Stark shift of HOF at 30 kV/cm

Treat HOF as a rigid rotor with principal axes a, b and c, ignoring nuclear spin. Its calculated dipole (B3LYP/def2-TZVPPD) is 1 D along the a axis and 1.64 D along the b axis. With no angular momentum about the field, a state is a function of the field's direction n = (x, y, z) in the frame (a, b, c). In GHz, with its rounded rotational constants, a coupling of 0.5034 per D·kV/cm and L = −i n×∇ on the unit sphere,

H = 588.2 L_x² + 27.15 L_y² + 25.95 L_z² − 15.1x − 24.8y.

Bound its lowest eigenvalue E, and how well 30 kV/cm orients the dipole. All claims are about this model, not about experiment.

Bounds, including derived ones and any figure marked "at least", are rounded outwards (lower ones down, upper ones up), and the field term's minimum is rounded down. Gaps and percentages come from the printed bounds.

The field term alone gives E ≥ −29.0354. To use the kinetic energy, take Barta's bound E ≥ min Hψ/ψ with ψ = exp(k·n). The linear part of this local energy is (53.1k_x − 15.1)x + (614.15k_y − 24.8)y, when k_z = 0, and the rest is −588.2(n×k)_x² − 27.15(n×k)_y² − 25.95(n×k)_z². Cancelling the linear part, with k ≈ (0.284, 0.0404, 0), proves E ≥ −3.16. The better choice k = (0.26, 0.04, 0) has

Hψ/ψ ≈ −1.294x − 0.234y − 0.042x² + 0.54xy − 1.754y² − 2.776z².

Add 2.78(x² + y² + z² − 1), which is zero, and complete the squares:

2.738(x + 0.09855y − 0.2363)² + 0.9992(y − 0.05328)² + 0.00354z² − 2.936.

Done in exact fractions, this gives E ≥ −2.94.

From above, k = (0.277, 0.04, 0) has |⟨n⟩| = coth 2|k| − 1/(2|k|) = 0.1827976, with |k| = 0.2798732, and energy (0.1827976/0.2798732)(26.55·0.277² + 307.075·0.04² − 15.1·0.277 − 24.8·0.04). Hence E ≤ −1.7283.

For a convergent ladder, keep the spherical harmonics up to J, and within the rest replace the field term by its minimum, about −29.0354. That lowers H and leaves only shell J + 1 coupled; higher shells lie above 25.95(J + 2)(J + 3) − 29.0354. At J = 0 the coupled levels solve E = −15.1²/[3(24.06 − E)] − 24.8²/[3(585.11 − E)], the rest of shell 1 lies at 586.31, and the bound is the least of all these.

J | lower | Ritz (upper) | gap/|E| | time
0 | −3.2 | 0 | 185% | 5 ms
1 | −1.734 | −1.719 | 0.87% | 5 ms
2 | −1.731670 | −1.731656 | 0.00081% | 5 ms
3 | −1.7316687 | −1.7316686 | 5.8×10⁻⁶% | 7 ms

So the exponentials miss E by 70% from below and 0.19% from above, and the ladder passes them at J = 1 and J = 2. Second-order perturbation theory, −(15.1²/53.1 + 24.8²/614.15)/3 = −1.7651, is too low by at least 0.033. Harmonic libration about the field, with quanta 38.82 and 159.2, gives half their sum less 29.0354, or 69.975, too high by at least 71. Taken alone, the dipole along a gives [−1.4043, −1.4042] and the dipole along b gives [−0.33381, −0.33380]; their sum is too low by at least 0.0063.

E is concave in the field, and its slope against the relative field is −√(15.1² + 24.8²)⟨cos⟩, for the angle between dipole and field. At 29.7 and 30.3 kV/cm it is at least −1.69784 and −1.76582, against at most −1.73166 midway. So (−1.69784 + 1.73166)/0.01 ≤ √(15.1² + 24.8²)⟨cos⟩ ≤ (−1.73166 + 1.76582)/0.01, and for HOF ⟨cos⟩ lies in [0.1164, 0.1177]. The last Ritz state has ⟨n⟩ = (0.182, 0.026, 0), uncertified, for a dipole along (0.52, 0.854, 0). The next eigenvalue of this H, 53.1 above E without a field, lies in [53.73894, 53.73895] by the last row's matrices, which is 55.4706 to 55.4707 above it.

Gaps and ratios use the printed bounds unless stated. Intermediate decimals and uncertified values are each rounded from full precision, but the libration estimate uses the printed ones. The comparisons with E use the table's best bounds, which are tighter than the worked exponentials'.